A ground-state bootstrap for a spin-½ chain with XIZ, YXY, YY and X terms

Each site n ∈ ℤ has a spin ½, with Pauli matrices Xₙ, Yₙ, Zₙ, and

H = Σₙ [−XₙZₙ₊₂ − 2 YₙXₙ₊₁Yₙ₊₂ + 0.75 YₙYₙ₊₁ − Xₙ].

Without a trial state, bound ⟨XₙXₙ₊₁⟩ and the energy per site, e, in every translation-invariant ground state.

Bounds are rounded outwards (lower ones down, upper ones up). Widths and percentages come from the printed bounds.

A ground state is stationary and no local operator A can lower its energy, so ⟨[H, A]⟩ = 0 and ⟨A†[H, A]⟩ ≥ 0. Here

[H, Xₙ] = 2i(−0.75Yₙ₋₁Zₙ − 0.75ZₙYₙ₊₁ − Xₙ₋₂Yₙ + 2Yₙ₋₂Xₙ₋₁Zₙ + 2ZₙXₙ₊₁Yₙ₊₂),
[H, Yₙ] = 2i(−Zₙ + Xₙ₋₂Xₙ − ZₙZₙ₊₂ − 2Yₙ₋₁ZₙYₙ₊₁),
[H, Zₙ] = 2i(Yₙ + 0.75Yₙ₋₁Xₙ + 0.75XₙYₙ₊₁ + YₙZₙ₊₂ − 2Yₙ₋₂Xₙ₋₁Xₙ + 2Yₙ₋₁YₙYₙ₊₁ − 2XₙXₙ₊₁Yₙ₊₂).

A semidefinite program over locally translation-invariant density matrices on four spins gives only ⟨XₙXₙ₊₁⟩ ≥ −1. Each line adds one equation, or the real part of one inequality, rescaled and with its strings translated to the origin. It was picked for its gain and brevity, from up to 12 violated ones tried at that step. Its value at the previous optimum and the program's new bound follow.
- A = Y₁: ⟨Z₁ − X₁X₃ + Z₁Z₃ + 2Y₁Z₂Y₃⟩ = 0 (was −1.00), and now ⟨XₙXₙ₊₁⟩ ≥ −0.921.
- A = X₁ + iX₁Y₂ + iZ₁Y₂: ⟨6X₁ − 9Y₁Y₂ − 4X₁X₃ + 14X₁Z₃ − 3Y₁Y₃ + 20Y₁X₂Y₃ − 8Y₁Z₂Y₃ + 8Y₁X₂Y₄⟩ ≥ 3 (was −6.19), and now ⟨XₙXₙ₊₁⟩ ≥ −0.847.
- A = Z₁Y₂: ⟨3X₁ + 12Y₁Y₂ − 4Z₁Z₂ + 4X₁Z₂X₃ + 3Y₁X₂Y₃ + 4Y₁Y₂Z₃ − 4Z₁Z₂Z₄ − 8Y₁X₂X₃Y₄⟩ = 0 (was −4.66), and now ⟨XₙXₙ₊₁⟩ ≥ −0.810.
- A = Y₁X₂: ⟨3Z₁ + 4Z₁X₂ + 4X₁Y₂Y₃ + 3Y₁Z₂Y₃ + 4Z₁X₂Z₃ − 4X₁X₃X₄ − 8Y₁Z₂X₃Y₄⟩ = 0 (was 1.50), and now ⟨XₙXₙ₊₁⟩ ≥ −0.799.

Starting afresh from ⟨XₙXₙ₊₁⟩ ≤ 1:
- A = Y₁: ⟨Z₁ − X₁X₃ + Z₁Z₃ + 2Y₁Z₂Y₃⟩ = 0 (was −1.00), and now ⟨XₙXₙ₊₁⟩ ≤ 0.921.
- A = Y₁Y₂ + iZ₁Y₂: ⟨8X₁ − 4Z₁ − 4X₁X₂ − 3Y₁Y₂ + 14X₁Z₃ − 8Y₁Y₃ − 4X₁X₂Z₃ + 16Y₁X₂Y₃ − 4X₁X₂Z₄⟩ ≥ 4 (was −5.08), and now ⟨XₙXₙ₊₁⟩ ≤ 0.884.
- A = 2X₁ + Z₁ + iZ₁Y₂: ⟨3X₁ − Z₁ − 9Y₁Y₂ − 3X₁X₃ + 8X₁Z₃ − 3Y₁Y₃ − Z₁Z₃ + 26Y₁X₂Y₃ − 6Y₁Z₂Y₃ + 8Y₁X₂Y₄⟩ ≥ 3 (was 0.06), and now ⟨XₙXₙ₊₁⟩ ≤ 0.867.
- A = Z₁Y₂: ⟨3X₁ + 12Y₁Y₂ − 4Z₁Z₂ + 4X₁Z₂X₃ + 3Y₁X₂Y₃ + 4Y₁Y₂Z₃ − 4Z₁Z₂Z₄ − 8Y₁X₂X₃Y₄⟩ = 0 (was 2.22), and now ⟨XₙXₙ₊₁⟩ ≤ 0.860.

Starting afresh from e ≤ 2.700:
- A = Y₁Y₂ + 3iZ₁Y₂: ⟨40X₁ − 12Z₁ − 12X₁X₂ − 27Y₁Y₂ + 62X₁Z₃ − 24Y₁Y₃ − 12X₁X₂Z₃ + 80Y₁X₂Y₃ − 12X₁X₂Z₄⟩ ≥ 12 (was −148.95), and now e ≤ 0.478.
- A = 3Z₁ + Z₁X₂: ⟨20X₁ + 12X₁X₂ − 30Y₁Y₂ + 22X₁Z₃ + 24Y₁Y₃ + 12X₁X₂Z₃ + 120Y₁X₂Y₃ − 9Y₁Y₂X₃ + 24Y₁X₂Y₃X₄⟩ ≥ 0 (was −63.47), and now e ≤ 0.269.
- A = Z₁Y₂ + 3iZ₁Z₂: ⟨40X₁ − 12Z₁ − 12X₁X₂ − 30Y₁Y₂ + 42X₁Z₃ − 12X₁X₂Z₃ + 80Y₁X₂Y₃ + 9Y₁Y₂X₃ − 24Y₁X₂Y₃X₄⟩ ≥ 12 (was −14.33), and now e ≤ 0.117.

The state may be averaged over complex conjugation and over the Pauli strings that commute with H, which settles many equations. With the remaining ones that fit the window (for single strings A within it), and the inequalities of all A on k adjacent spins, the bounds are as follows. Widths are those of e, relative to the estimate |e| ≈ 2.31565 from the trial state below.

spins | k | equations | ⟨XₙXₙ₊₁⟩ | e | width / |e| | time
3 | 1 | 1 | −0.939 to 0.979 | −3.089 to 0.097 | 138% | 0.06 s
4 | 2 | 5 | −0.647 to 0.789 | −2.667 to −0.178 | 107% | 0.09 s
5 | 3 | 22 | −0.223 to 0.459 | −2.3928 to −1.354 | 45% | 2 s
6 | 3 | 92 | −0.118 to 0.405 | −2.388 to −1.509 | 38% | 23 s

A matrix-product state of bond dimension 32 has ⟨XₙXₙ₊₁⟩ = 0.0928 and proves e ≤ −2.31565. On five spins:

conditions | ⟨XₙXₙ₊₁⟩
equations only | −0.745 to 0.696
equations, k = 1 | −0.641 to 0.665
equations, k = 2 | −0.544 to 0.605
equations, k = 3 | −0.223 to 0.459
e ≤ −2.31565 only | −0.081 to 0.420
equations, k = 3, e ≤ −2.31565 | 0.015 to 0.259

The interval from commutators, of width 0.682, is 1.4 times wider than the one from the trial energy, of width 0.501. On five spins positivity alone gives e ≥ −2.4013, and commutators raise that to −2.3928, closing about 10% of its gap to −2.31565. Without a trial state, the best bounds are −0.118 ≤ ⟨XₙXₙ₊₁⟩ ≤ 0.405 and −2.388 ≤ e ≤ −1.509. They come from the first table's row for six spins. The programs' certificates are not printed.